Building a superpotential for a hollow exponential well in two dimensions, one function at a time

In the continuum in two dimensions, H = −∇² + V(r) (ħ = 1, mass ½), with V(r) = −8r e^(−r). Bound the lowest level E with m = 0 and with |m| = 2 by factorizing H. Errors are relative to the binding energy.

Bounds are rounded outwards (lower ones down, upper ones up). Errors come from the printed numbers, unless stated otherwise.

For m = 0 and any φ(r), let A = d/dr − 1/(2r) + φ. On reduced radial functions H = A†A + L, where L = V + φ′ + φ/r − φ², so E ≥ inf L (Barta), as A†A ≥ 0. If the solution of Au = 0 has a finite norm and energy, it gives the upper bound ⟨L⟩. Maximizing inf L is a convex problem. Of 27 candidate terms, each step adds the one that does best and can be rounded and proved in interval arithmetic, with near ties going to the shorter formula. A few of the others, picked by rank, are compared with it, using unrounded and uncertified optima. The tables give each step's bounds, L at a few radii, and the time to round and prove the lower bound. Errors are measured from the middle of the node count's interval.

1. Alone, r/(25 + r²) leaves an error of 14%. Using r e^(−0.04r²) instead would make it about the same, and using r e^(−0.2r) instead would make it 1.2 times as large. With φ = 13r/(25 + r²), L = 26/(25 + r²) − 8r e^(−r) − 195r²/(25 + r²)² ≥ −2.33, tightest at r ≈ 1.4. Here u = √r (25 + r²)^(−13/2).
2. Adding r e^(−2r) removes 84% of the error. That gain would be 98% as large with r/(0.25 + r²), under 1% with 1/√r and under 1% with a constant. With φ = 13.4r/(25 + r²) − 1.57r e^(−2r), L = 26.8/(25 + r²) − 8r e^(−r) − 206.36r²/(25 + r²)² − 3.14e^(−2r) + 3.14r e^(−2r) + 42.076r²e^(−2r)/(25 + r²) − 2.4649r²e^(−4r) ≥ −2.083, tightest at r ≈ 1.5. Here u = √r (25 + r²)^(−6.7) exp(−0.3925e^(−2r) − 0.785r e^(−2r)).
3. Adding r/(1 + r²) removes 95% of the error. That gain would be 92% as large with r/√(0.25 + r²), 42% with 1/(0.5 + r) and under 1% with 1/r. With φ = 14.485r/(25 + r²) − 1.426r e^(−2r) − 0.172r/(1 + r²), φ′ = −14.485(5 + r)(r − 5)/(25 + r²)² + 1.426(2r − 1)e^(−2r) + 0.172(1 + r)(r − 1)/(1 + r²)² and L ≥ −2.0379, tightest at r ≈ 0.59, 1.6 and 3.5.

A validated node count gives −2.03563502 < E < −2.03563500.
step | lower | error | upper | error | L(0.1) | L(0.7) | L(1.3) | L(2.2) | L(4) | time
1 | −2.33 | 14% | −1.999 | 1.8% | 0.31 | −1.91 | −2.32 | −2.14 | −1.81 | 20 ms
2 | −2.083 | 2.3% | −2.03511 | 0.026% | −1.972 | −1.991 | −2.075 | −2.045 | −1.888 | 50 ms
3 | −2.0379 | 0.11% | −2.0356328 | 0.00011% | −2.0105 | −2.0372 | −2.0366 | −2.0353 | −2.0326 | 0.1 s

Refitting without one term multiplies the final unrounded error by 210 (r/(25 + r²)), 54 (r e^(−2r)) and 20 (r/(1 + r²)).

For |m| = 2, L = V + φ′ + 5φ/r − φ².

1. Alone, r e^(−0.04r²) leaves an error of 7.4%. Using r e^(−0.2r) instead would make it 2.7 times as large, and using r/(25 + r²) instead would make it 3.9 times as large. With φ = 0.507r e^(−0.04r²), L = 3.042e^(−0.04r²) − 0.04056r²e^(−0.04r²) − 0.257049r²e^(−0.08r²) − 8r e^(−r) ≥ −0.471, tightest at r ≈ 1.7 and 3.8.
2. Adding r/√(4 + r²) removes 31% of the error. That gain would be 75% as large with r e^(−0.2r). With φ = 0.3r e^(−0.04r²) + 0.544r/√(4 + r²), L = 3.264/√(4 + r²) + 1.8e^(−0.04r²) − 0.024r²e^(−0.04r²) − 0.295936r²/(4 + r²) − 0.3264r²e^(−0.04r²)/√(4 + r²) − 0.09r²e^(−0.08r²) − 0.544r²/(4 + r²)^(3/2) − 8r e^(−r) ≥ −0.461, tightest at r ≈ 2.2 and 3.8. Here u = r^(5/2) exp(3.75e^(−0.04r²) − 0.544√(4 + r²)).
3. Adding r e^(−r²) removes 35% of the error. That gain would be 63% as large with r/√(1 + r²). With φ = 0.37r e^(−0.04r²) + 0.343r/√(4 + r²) − 0.2r e^(−r²), φ′ = 0.0148(25 − 2r²)e^(−0.04r²) + 1.372/(4 + r²)^(3/2) + 0.2(2r² − 1)e^(−r²) and L ≥ −0.453, tightest at r ≈ 2.3 and 3.6.

A validated node count gives −0.43842 < E < −0.43841.
step | lower | error | upper | error | L(0.9) | L(1.9) | L(2.8) | L(4) | L(7) | time
1 | −0.471 | 7.4% | u ∉ L² | – | −0.209 | −0.462 | −0.448 | −0.468 | −0.152 | 20 ms
2 | −0.461 | 5.2% | −0.4359 | 0.57% | 0.008 | −0.454 | −0.457 | −0.460 | −0.254 | 40 ms
3 | −0.453 | 3.3% | −0.4290 | 2.1% | −0.426 | −0.447 | −0.450 | −0.448 | −0.186 | 80 ms

At step 3 the dual optimum (uncertified), the lowest-energy distribution that these terms can't rule out, puts probabilities 0.018, 0.591 and 0.391 at r ≈ 0.936, 2.31 and 3.56. Its ⟨r⟩ ≈ 2.77 and ⟨V⟩ ≈ −1.45 compare with the true 2.91 and −1.44.

These factorizations alone put the excitation energy between 1.582 and 1.602.